Three different atoms in a one-dimensional trap

Atoms A, B and C of masses 1, 1 and 1 move on a continuous line, each in a harmonic trap with ħ = ω = 1. Pairs repel by gδ(x − x′), with g(AB) = 0, g(AC) = 3 and g(BC) = 1. E is the second level of odd parity of the internal motion, without the centre of mass's ½.

Bounds are rounded outwards (lower ones down, upper ones up); a tiny safety margin can shift even round values. Gaps come from the printed numbers.

In mass-scaled coordinates this is a plane oscillator, where a pair of reduced mass μ makes a δ line of strength γ = g√μ: 3√(1/2) = 2.1213 for AC and 1√(1/2) = 0.70711 for BC. Each ordering fills a wedge of angle φ, with cos²φ = (1/2) × (1/2)/1² = 1/4 (60.00°) for BAC, cos²φ = (1/2) × (1/2)/1² = 1/4 (60.00°) for ABC and cos²φ = (1/2) × (1/2)/1² = 1/4 (60.00°) for ACB. Free levels are 2, 2, 4, 4, 4, 4, 6, 6, …, and hard cores on all three pairs give 1 + 180°/60.00° in ABC, so 2 ≤ E ≤ 4.

In the free states with (1, 0) and (0, 1) quanta along and across AB, √π V = 2.1213 × [[1/4, 0.4330], [0.4330, 3/4]] + 0.70711 × [[1/4, −0.4330], [−0.4330, 3/4]] ≈ [[0.707, 0.612], [0.612, 2.121]], with eigenvalues 0.479 and 2.349, so first order estimates 2 + 2.349/√π = 3.325.

Weinstein weakens each line by letting it act on only n Hermite modes. With G their free resolvent, each negative eigenvalue of 1/γ + G(ε) is a level lifted above ε. Take ε = 2.77 and the mode x exp(−x²/2), which leaves 1.27 for the motion across. On one line G = Γ(−0.385)/2Γ(0.115) = −0.2300. Between lines whose directions differ by θ, √π G = Σⱼ C(2j, j) 4⁻ʲ cos²ʲ⁻¹θ (cos²θ − 2j sin²θ)/(2j + 2 − ε):
AC and BC, θ = 180° − 60.00°: −√(1/4) × [−1/0.77 − (5/8)/1.23 − (33/128)/3.23 − (85/1024)/5.23 − 0.0246/7.23 + …], so the whole series gives G = 0.5379.
On AC and BC, 1/γ + G = [[0.4714 − 0.2300, 0.5379], [0.5379, 1.4142 − 0.2300]], with eigenvalues −0.0024 and 1.43. Of two free levels under 2.77, one can stay, so E ≥ 2.77. At 2.82, [[0.298, 0.522], [0.522, 1.240]] lifts zero of two, too few.

Rayleigh–Ritz with polynomials in each wedge's polar coordinates gives upper bounds. Gaps are relative to the shift from 2, about 0.781.
n | trial functions | lower | upper | gap | time
1 | 6 | 2.77 | 2.93 | 20% | 60 ms
2 | 18 | 2.7802 | 2.7820 | 0.23% | 60 ms
4 | 60 | 2.78102 | 2.78115 | 0.017% | 80 ms
8 | 126 | 2.781127 | 2.781145 | 0.0023% | 0.12 s
16 | 270 | 2.7811421 | 2.7811450 | 0.00037% | 0.19 s
32 | 432 | 2.78114445 | 2.78114493 | 6.1×10⁻⁵% | 0.45 s
So 2.78114445 ≤ E ≤ 2.78114493. Eight modes give 2.306 without AC (whose trial ⟨V⟩ is 0.284) and 2.599 without BC (whose trial ⟨V⟩ is 0.180).

The same methods enclose the other low levels of this symmetry.
level | free | bounds (lower at n = 8) | all cores hard
lowest | 2 | [2.184164, 2.184172] | 1 + 180°/60.00° ≈ 4.000 in BAC
third | 4 | [4.000000, 4.000001] | 1 + 180°/60.00° ≈ 4.000 in ACB
fourth | 4 | [4.157925, 4.157944] | 3 + 180°/60.00° ≈ 6.000 in BAC
fifth | 4 | [4.673595, 4.673625] | 3 + 180°/60.00° ≈ 6.000 in ABC
sixth | 4 | [4.727142, 4.727170] | 3 + 180°/60.00° ≈ 6.000 in ACB

Scaling all couplings:
g(AC), g(BC) | lower at n = 16 | upper
0.3, 0.1 | 2.1241203 | 2.1241204
1.5, 0.5 | 2.4917363 | 2.4917371
6, 2 | 3.1185490 | 3.1185561
30, 10 | 3.745363 | 3.745377